Where are the electrons of Fr⁶⁶⁺?

Fr⁶⁶⁺ (scandium-like francium) has 21 electrons and a fixed nucleus, with H = Σᵢ(−½∇ᵢ² − 87/rᵢ) + W (continuum, nonrelativistic, atomic units), where W sums 1/rᵢⱼ over 210 pairs. Let n count the electrons within R of the nucleus. Bound ⟨n⟩ in an exact ground state, of energy E, for R = 0.023, 0.09 and 0.24 bohr.

Bounds are rounded outwards (lower ones down, upper ones up). The gap and percentages come from the printed numbers.

The Hartree–Fock determinant [Ar] 3d³ ⁴F gives E ≤ −17843. So for any number t, a lower bound L on H + tn gives, in the ground state, t⟨n⟩ ≥ L − E ≥ L + 17843. Smearing the 21 electrons to Gaussians of width s lowers their repulsion, and their difference from a screening charge (charges q shaped like exp(−r²/a²)) has a positive Coulomb energy. Dropping that square gives Onsager's inequality W ≥ Σᵢu(rᵢ) − D, with u(r) = maxₛ[Σq erf(r/√(a² + s²))/r − 1/(√(2π)s)] and D = ΣΣqq′/√(π(a² + a′²)). That leaves independent electrons, whose lowest levels we add up. At t = 0, (q, a) = (2, 0.018), (6.5, 0.051), (12.4, 0.14) gives D ≤ 1937.17 (the unrounded sum of self-energies near 88.7, 330, 438 and cross terms near 271, 198, 610). At a few radii, with one term for each Gaussian and the smeared electron's self-energy last, adding the terms as rounded:

r | best s | u(r) | screened charge 87 − ru
0.01 | 0.012 | 97 + 138 + 99 − 33 = 301 | 84.0
0.02 | 0.014 | 79 + 132 + 99 − 28 = 282 | 81.4
0.05 | 0.024 | 39.3 + 102.7 + 94.6 − 16.6 = 220.0 | 76.0
0.1 | 0.042 | 20.0 + 62.9 + 82.7 − 9.5 = 156.1 | 71.4
0.2 | 0.079 | 10.0 + 32.4 + 57.1 − 5.0 = 94.5 | 68.1
0.5 | 0.23 | 3.99 + 12.97 + 24.59 − 1.73 = 39.82 | 67.1

Lower bounds on the filled levels of −½∇² − 87/r + u are 1s² −3498.46, 2s² −750.84, 2p⁶ −734.65, 3s² −299.01, 3p⁶ −292.06, 3d³ −280.11, so E ≥ −16097.21 − 1937.17 ≥ −18035. That gap, 192 or 1.1% of the upper bound's size, gets divided by t, so t can't be small, while a large t distorts the atom.

The term tn is a barrier of radius R for t > 0, which bounds the count from below, and a well for t < 0, which bounds it from above. The screening is refitted each time. The table has the best t tried from a round series, and, if that gives information, a smaller and a larger one (or two smaller ones for the well at R = 0.24, where the deepest tried was best).

R | t | L | count
0.023 | 500 | −17072 | ≥ 1.5
0.023 | 1000 | −16171 | ≥ 1.6
0.023 | 2000 | −14612 | ≥ 1.6
0.023 | −500 | −19065 | ≤ 2.5
0.023 | −1000 | −20167 | ≤ 2.4
0.023 | −2000 | −22640 | ≤ 2.4
0.09 | 150 | −16573 | ≥ 8.4
0.09 | 300 | −15212 | ≥ 8.7
0.09 | 700 | −12763 | ≥ 7.2
0.09 | −70 | −18751 | ≤ 13.0
0.09 | −150 | −19640 | ≤ 12.0
0.09 | −300 | −21577 | ≤ 12.5
0.24 | 50 | −17044 | ≥ 15.9
0.24 | 100 | −16096 | ≥ 17.4
0.24 | 200 | −14525 | ≥ 16.5
0.24 | −200 | −22130 | ≤ 21.5 (no information)
0.24 | −500 | −28371 | ≤ 21.1 (no information)
0.24 | −1000 | −38827 | ≤ 20.99

For the barrier of height 1000 and radius 0.023, (q, a) = (1.7, 0.019), (7.1, 0.054), (12.2, 0.15) gives D ≤ 1834.74 and, per electron, the lower bounds 1s² −2796.20, 2p⁶ −703.61, 2s² −700.90, 3s² −287.14, 3p⁶ −283.31, 3d³ −281.90, so H + tn ≥ −14335.70 − 1834.74 ≥ −16171. Hence ⟨n⟩ ≥ (−16171 + 17843)/1000 ≥ 1.6.

For the well of depth 1000 and radius 0.023, (q, a) = (2.1, 0.017), (6.7, 0.048), (12.2, 0.14) gives D ≤ 2040.69 and, per electron, the lower bounds 1s² −4270.05, 2s² −789.46, 2p⁶ −786.47, 3s² −308.03, 3p⁶ −305.89, 3d³ −278.72, so H + tn ≥ −18125.40 − 2040.69 ≥ −20167. Hence ⟨n⟩ ≤ (−20167 + 17843)/(−1000) ≤ 2.4.

Taking the best rows, and that the count lies between 0 and 21:

R | subshells with ⟨r⟩ < R | determinant's count | certified count | enclosed charge 87 − ⟨n⟩
0.023 | 1s | 2.0 | 1.6 to 2.4 | 84.6 to 85.4
0.09 | 1s 2s 2p | 10.0 | 8.7 to 12.0 | 75.0 to 78.3
0.24 | 1s 2s 2p 3s 3p 3d | 20.0 | 17.4 to 20.99 | 66.01 to 69.6

The intervals span 40%, 33% and 18% of the determinant's counts. On average at most 3.6 electrons lie beyond 0.24 bohr, and at least 0.01 do.